Two bosons and an impurity in a one-dimensional trap

Two identical bosons A of mass 1 and an atom B of mass 6 move on a continuous line, each in a harmonic trap with ħ = ω = 1. Pairs repel by gδ(x − x′), with g(AA) = 0 and g(AB) = 1. E is the third level of odd parity of the internal motion, without the centre of mass's ½.

Bounds are rounded outwards (lower ones down, upper ones up). Gaps come from the printed numbers.

In mass-scaled coordinates this is a plane oscillator, where a pair of reduced mass μ makes a δ line of strength γ = g√μ: 1√(6/7) = 0.92582 for AB. Each ordering fills a wedge of angle φ, with cos²φ = (1/2) × (6/7)/1² = 3/7 (49.107°) for AAB and cos²φ = (6/7) × (6/7)/6² = 1/49 (81.787°) for ABA. Free levels are 2, 4, 4, 6, 6, 6, 8, 8, …, and hard cores on all three pairs give 3 + 180°/49.107° in AAB, so 4 ≤ E ≤ 6.666.

In the free states with (3, 0) and (1, 2) quanta along and across AA, √π V = 2 × 0.92582 × [[99/343, 0.0303], [0.0303, 0.5292]] ≈ [[0.534, 0.056], [0.056, 0.980]], with eigenvalues 0.527 and 0.987, so first order estimates 4 + 0.987/√π = 4.557.

Weinstein weakens each line by letting it act on only n Hermite modes. With G their free resolvent, each negative eigenvalue of 1/γ + G(ε) is a level lifted above ε. Take ε = 4.29 and the mode x exp(−x²/2), which leaves 2.79 for the motion across. On one line G = Γ(−1.145)/2Γ(−0.645) = −0.8577. Between lines whose directions differ by θ, √π G = Σⱼ C(2j, j) 4⁻ʲ cos²ʲ⁻¹θ (cos²θ − 2j sin²θ)/(2j + 2 − ε):
AB and the other AB, θ = 180° − 81.787°: −√(1/49) × [−1/2.29 + (95/98)/0.29 − (573/19208)/1.71 − 0.000762/3.71 − 1.82×10⁻⁵/5.71 + …], so the whole series gives G = −0.2328.
On the normalized sum of the AB modes, 1/γ + G = 1.0801 − 0.8577 − 0.2328 ≈ −0.010. Of three free levels under 4.29, two can stay, so E ≥ 4.29. At 4.34, 0.182 lifts zero of three, too few.

Rayleigh–Ritz with polynomials in each wedge's polar coordinates gives upper bounds. Gaps are relative to the shift from 4, about 0.434.
n | trial functions | lower | upper | gap | time
1 | hard cores | 4.29 | 6.67 | 548% | 40 ms
2 | 12 | 4.43 | 4.64 | 48% | 50 ms
4 | 40 | 4.434052 | 4.434066 | 0.0032% | 50 ms
8 | 84 | 4.43405228 | 4.43405245 | 3.9×10⁻⁵% | 60 ms
So 4.43405228 ≤ E ≤ 4.43405245.

The same methods enclose the other low levels of this symmetry.
level | free | bounds (lower at n = 8) | all cores hard
lowest | 2 | [2.311584, 2.311585] | 1 + 180°/49.107° ≈ 4.665 in AAB
second | 4 | [4.245961, 4.245964] | 1 + 360°/81.787° ≈ 5.402 in ABA
fourth | 6 | [6.078415, 6.078416] | 3 + 360°/81.787° ≈ 7.402 in ABA
fifth | 6 | [6.210840, 6.210845] | 1 + 360°/49.107° ≈ 8.331 in AAB
sixth | 6 | [6.419147, 6.419148] | 5 + 180°/49.107° ≈ 8.665 in AAB

Scaling all couplings:
g(AB) | lower at n = 16 | upper
0.1 | 4.0541949 | 4.0541950
0.5 | 4.2445299 | 4.2445300
2 | 4.6993439 | 4.6993440
10 | 5.2220612 | 5.2220613